Free energy of a lattice gas with plaquette interactions

Each site of the infinite square lattice is empty (0) or occupied (1). Every 2×2 block has Boltzmann weight 1 with no particle, one particle, just an adjacent pair, just a diagonal pair or three particles; 2 with four particles. Bound κ = lim Z^(1/N), where Z sums these weights on a rectangle of N sites with free boundaries. The free energy per site is −kT ln κ.

Bounds are rounded outwards (lower ones down, upper ones up), and the gaps between them come from the printed numbers.

Let λₙ and μₙ be the growth factors of Z per row on an open strip and on a cylinder, with rows of n sites. Building Z column by column instead uses a matrix S that is symmetric, because the weights are mirror symmetric. It is also positive semidefinite, by Schur's product theorem, since the matrix of weights between the left and right sides of a plaquette is. Rayleigh's principle for S, with half of a strip as trial vector, gives κ^(n−m) ≥ λₙ/λₘ for any m < n, and tr Sⁿ gives κⁿ ≤ μₙ (Calkin–Wilf).

Each growth factor is the top eigenvalue of a transfer matrix T. Rows equivalent under spatial symmetry form one class, as do those joined by a slash, which continue alike. Entry (i, j) sums the weights of all rows of class j that can follow one of class i.

Strip of 1, on 0, 1: T = [1 1; 1 1], so λ₁ = 2.
Strip of 2, on 00, 01, 11: T = [1 2 1; 1 2 1; 1 2 2] has the characteristic factor x² − 5x + 3, so λ₂ = (5 + √13)/2 ≈ 4.3028.
Cylinder of 2, joined both ways round, on 00, 01, 11: T = [1 2 1; 1 2 1; 1 2 4] has the characteristic factor x² − 7x + 9, so μ₂ = (7 + √13)/2 ≈ 5.3028.
Strip of 3, on 000/001/010/101, 011, 111: T = [5 2 1; 5 3 2; 5 4 4] has the characteristic factor x³ − 12x² + 24x − 5, so λ₃ ≈ 9.5389.
Cylinder of 3, on 000/001, 011, 111: T = [4 3 1; 4 4 2; 4 6 8] has the characteristic factor x² − 12x + 4, so μ₃ = 6 + 4√2 ≈ 11.657.
Strip of 4, on 0000/0001/0010/0101/1001, 0011/1011, 0110, 0111, 1111: T = [8 4 1 2 1; 8 6 1 3 2; 8 4 2 4 2; 8 6 2 6 4; 8 8 2 8 8] maps (5, 7, 7, 10, 14) to (109, 147, 150, 212, 302), so 147/7 ≤ λ₄ ≤ 109/5. Numerically, λ₄ ≈ 21.400.
Cylinder of 4, on 0000/0001/0101, 0011, 0111, 1111: T = [7 4 4 1; 7 5 6 2; 7 6 9 4; 7 8 16 16] maps (10, 14, 21, 51) to (261, 368, 547, 1334), so 547/21 ≤ μ₄ ≤ 368/14. Numerically, μ₄ ≈ 26.135.
Strip of 5, on 00000/00001/00010/00100/00101/01001/01010/10001/10101, 00011/01011/10011, 00110/01101, 00111/10111, 01110, 01111, 11011, 11111: T = [13 6 4 4 1 2 1 1; 13 9 4 6 1 3 2 2; 13 6 6 6 2 4 1 2; 13 9 6 10 2 6 2 4; 13 6 8 8 4 8 1 4; 13 9 8 12 4 12 2 8; 13 12 4 8 1 4 4 4; 13 12 8 16 4 16 4 16] maps (8, 11, 11, 16, 16, 23, 15, 33) to (388, 524, 537, 761, 781, 1117, 708, 1600), so 708/15 ≤ λ₅ ≤ 537/11. Numerically, λ₅ ≈ 48.226.
Cylinder of 5, on 00000/00001/00101, 00011/01011, 00111, 01111, 11111: T = [11 10 5 5 1; 11 12 7 8 2; 11 14 10 13 4; 11 16 13 20 8; 11 20 20 40 32] maps (7, 10, 15, 22, 55) to (417, 588, 873, 1312, 3217), so 873/15 ≤ μ₅ ≤ 1312/22. Numerically, μ₅ ≈ 58.908.
Strip of 6, on 000000/000001/000010/000100/000101/001001/001010/010001/010010/010101/100001/100101, 000011/001011/010011/100011/101011, 000110/010110/011001, 000111/010111/100111, 001100/001101/101101, 001110/011101, 001111/101111, 011011, 011110, 011111, 110011, 110111, 111111: T = [21 10 6 6 4 4 4 2 1 2 1 2 1; 21 15 6 9 4 4 6 3 1 3 2 4 2; 21 10 9 9 4 6 6 3 2 4 1 3 2; 21 15 9 15 4 6 10 4 2 6 2 6 4; 21 10 6 6 8 8 8 2 2 4 1 2 2; 21 10 9 9 8 12 12 3 4 8 1 3 4; 21 15 9 15 8 12 20 4 4 12 2 6 8; 21 15 9 12 4 6 8 5 2 6 2 6 4; 21 10 12 12 8 16 16 4 8 16 1 4 8; 21 15 12 18 8 16 24 6 8 24 2 8 16; 21 20 6 12 4 4 8 4 1 4 4 8 4; 21 20 9 18 4 6 12 6 2 8 4 12 8; 21 20 12 24 8 16 32 8 8 32 4 16 32], so λ₆ ≈ 108.85.
Cylinder of 6, on 000000/000001/000101/001001/010101, 000011/001011, 000111/010111, 001111, 011011, 011111, 111111: T = [18 18 12 6 3 6 1; 18 21 16 9 4 10 2; 18 24 22 14 5 17 4; 18 27 28 21 6 28 8; 18 24 20 12 6 16 4; 18 30 34 28 8 44 16; 18 36 48 48 12 96 64] maps (3, 4, 6, 9, 6, 14, 34) to (388, 547, 812, 1219, 774, 1838, 4510), so 774/6 ≤ μ₆ ≤ 547/4. Numerically, μ₆ ≈ 132.99.
Cylinder of 7, on 0000000/0000001/0000101/0001001/0010101, 0000011/0001011/0010011/0101011, 0000111/0010111, 0001111/0101111, 0011011, 0011111, 0110111, 0111111, 1111111: T = [29 35 21 14 7 7 7 7 1; 29 40 27 20 9 11 10 12 2; 29 45 36 30 11 18 14 21 4; 29 50 45 44 13 29 18 36 8; 29 45 33 26 12 16 15 20 4; 29 55 54 58 16 44 24 60 16; 29 50 42 36 15 24 22 34 8; 29 60 63 72 20 60 34 96 32; 29 70 84 112 28 112 56 224 128] maps (7, 10, 15, 22, 14, 33, 21, 50, 123) to (2125, 2993, 4437, 6647, 4223, 9987, 6273, 15042, 36835), so 4437/15 ≤ μ₇ ≤ 2125/7. Numerically, μ₇ ≈ 300.38.

Each eigenvalue lies between a Rayleigh quotient and the largest ratio (Tv)ᵢ/vᵢ of a positive vector (Collatz–Wielandt), and what follows uses those enclosures unrounded, or the exact values. The table skips some odd n, takes the best m, and gives the least gap so far in ln κ over the estimated entropy, Δ ≈ 0.501 per site.
n | m | κ ≥ | κ ≤ | gap/Δ | time
2 | 1 | 2.1513 | 2.3028 | 14% | <0.01 s
3 | 2 | 2.2169 | 2.2674 | 4.5% | <0.01 s
4 | 3 | 2.2434 | 2.2611 | 1.6% | <0.01 s
5 | 4 | 2.2535 | 2.2597 | 0.55% | <0.01 s
6 | 5 | 2.2571 | 2.2593 | 0.19% | <0.01 s
8 | 7 | 2.25890 | 2.25917 | 0.024% | <0.01 s
10 | 9 | 2.259122 | 2.259155 | 0.0029% | <0.01 s
12 | 11 | 2.2591496 | 2.2591537 | 0.00036% | 0.03 s
14 | 13 | 2.25915306 | 2.25915355 | 4.3×10⁻⁵% | 0.1 s
16 | 15 | 2.259153479 | 2.259153540 | 5.4×10⁻⁶% | 0.5 s

The trial vector may also weight the states 0, 1 along each side of the strip: (1, 2) lifts √(λ₃/λ₁) from 2.1839 to 2.2510, and (1, 2) lifts √(λ₅/λ₃) from 2.248490 to 2.259105.

Altogether 0.814990176 ≤ ln κ ≤ 0.814990204. With all weights raised to the powers 1 ∓ 0.0005, μ₁₆ gives κ ≤ 2.258798996 and κ ≤ 2.259508583. As ln κ is convex in that power, chords to κ ≥ 2.259153479 bound its slope, the mean log weight per site: 0.31384 ≤ ⟨ln w⟩ ≤ 0.31435. So the entropy has 0.50064 ≤ ln κ − ⟨ln w⟩ ≤ 0.50116.